Replacing an exponential by a rational function for a Gaussian well in two dimensions

(a) A particle in two dimensions has H = −∇² + V with V = r²/4 − 80e^(−r²) (ħ²/2m = 1). E₀ is its lowest energy with angular momentum ℓ = 1. Enclose E₀ using only rational arithmetic for the lower bound.
(b) As in (a), with ℓ = 3.

Bounds are rounded outwards (lower ones down, upper ones up). Gaps and percentages come from the rounded numbers as printed.

(a) Writing ψ = re^(iθ)f(r) makes f a radial function in 4 dimensions, with ∇²f = f″ + 3f′/r and weight r³.

For real W(r), integrating ‖f′ + Wf‖² by parts gives H = A†A + U, with A = d/dr + W and U = V + div W − W², where div W = W′ + 3W/r (it is enough to treat f that vanish near r = 0). As A†A ≥ 0, E₀ ≥ inf U, and a number lies under U if the difference can be written with no negative term. Cutting the series of e^(r²) makes the well deeper, so V may be replaced by a rational function under it.

With V ≥ r²/4 − 80/(1 + r²) and W = 15r/(r² + 2),
  div W − W² = −15(13r² − 8)/(r² + 2)²
  (r² + 1)(r² + 2)²(U + 50) = r⁸/4 + 205r⁶/4 − 23r⁴ + 6r² = (529/24)r²(r² − 12/23)² + r⁸/4 + 701r⁶/24 ≥ 0
so E₀ ≥ −50.

With V ≥ r²/4 − 80/(1 + r² + r⁴/2) and W = 17r/(r² + 2),
  div W − W² = −17(15r² − 8)/(r² + 2)²
  (r² + 2)²(r⁴ + 2r² + 2)(U + 193/4) = r¹⁰/4 + 199r⁸/4 + 38r⁶ + 291r⁴/2 − 104r² + 18 = (r² − 1/3)²(r⁶/4 + 599r⁴/12 + 36r² + 162) + 141r⁶/4 + 211r⁴/108 ≥ 0
so E₀ ≥ −193/4 = −48.25.

With V ≥ r²/4 − 80/(1 + r² + r⁴/2 + r⁶/6) and W = 50r/(3(r² + 2)),
  div W − W² = −200(11r² − 6)/(9(r² + 2)²)
  (r² + 2)²(r⁶ + 3r⁴ + 6r² + 6)(U + 577/12) = r¹²/4 + 299r¹⁰/6 + 3515r⁸/36 + 1405r⁶/3 + 2909r⁴/6 − 818r²/3 + 34 = (r² − 1/5)²(r⁸/4 + 749r⁶/15 + 52921r⁴/450 + 577549r²/1125 + 15537/25) + 64(r² − 3/8)² + 95351r²/28125 + 88/625 ≥ 0
so E₀ ≥ −577/12 > −48.084.

Upper bound. With the true V, f = e^(−ar²/2) has ⟨H⟩ = 2a + 1/(2a) − 80(a/(a + 1))², least near a = 7.42. For a = 15/2, E₀ ≤ 15 + 1/15 − 80(15/17)² < −47.217.

So −48.084 ≤ E₀ ≤ −47.217, a gap of 5.9% of the kinetic energy (14.8). Numerically (uncertified) E₀ ≈ −47.2654. On the same scale the lower bounds −50.000, −48.250 and −48.084 miss it by 18%, 6.7% and 5.5%, and the upper by 0.33%.

(b) Writing ψ = r³e^(3iθ)f(r) makes f a radial function in 8 dimensions, with ∇²f = f″ + 7f′/r and weight r⁷.

For real W(r), integrating ‖f′ + Wf‖² by parts gives H = A†A + U, with A = d/dr + W and U = V + div W − W², where div W = W′ + 7W/r (it is enough to treat f that vanish near r = 0).

With V ≥ r²/4 − 80/(1 + r²) and W = 14r/(r² + 2),
  div W − W² = −112(r² − 2)/(r² + 2)²
  (r² + 1)(r² + 2)²(U + 55/2) = r⁸/4 + 115r⁶/4 − 105r⁴/2 + 13r² + 14 = r²(r² − 1)²(r²/4 + 117/4) + (23/4)(r² − 65/46)² + 927/368 ≥ 0
so E₀ ≥ −55/2 = −27.5.

With V ≥ r²/4 − 80/(1 + r² + r⁴/2) and W = 16r/(r² + 2),
  div W − W² = −32(5r² − 8)/(r² + 2)²
  (r² + 2)²(r⁴ + 2r² + 2)(U + 85/4) = r¹⁰/4 + 91r⁸/4 − 29r⁶ + 155r⁴/2 − 106r² + 42 = (r² − 2/3)²(r⁶/4 + 277r⁴/12 + 5r²/3 + 121/3) + (1573/54)(r² − 10/11)² ≥ 0
so E₀ ≥ −85/4 = −21.25.

With V ≥ r²/4 − 80/(1 + r² + r⁴/2 + r⁶/6) and W = 16r/(r² + 2),
  div W − W² = −32(5r² − 8)/(r² + 2)²
  (r² + 2)²(r⁶ + 3r⁴ + 6r² + 6)(U + 163/8) = r¹²/4 + 177r¹⁰/8 − 95r⁸/8 + 939r⁶/4 + 783r⁴/4 − 360r² + 105 = (r² − 1/2)²(r⁸/4 + 179r⁶/8 + 167r⁴/16 + 7667r²/32 + 420) + 815r⁴/64 + 13r²/128 ≥ 0
so E₀ ≥ −163/8 > −20.38.

Upper bound. With the true V, f = e^(−ar²/2) has ⟨H⟩ = 4a + 1/a − 80(a/(a + 1))⁴, least near a = 6.16. For a = 6, E₀ ≤ 24 + 1/6 − 80(6/7)⁴ < −19.01.

So −20.38 ≤ E₀ ≤ −19.01, a gap of 5.6% of the kinetic energy (24.3). Numerically (uncertified) E₀ ≈ −19.229. On the same scale the lower bounds −27.50, −21.25 and −20.38 miss it by 34%, 8.3% and 4.7%, and the upper by 0.90%.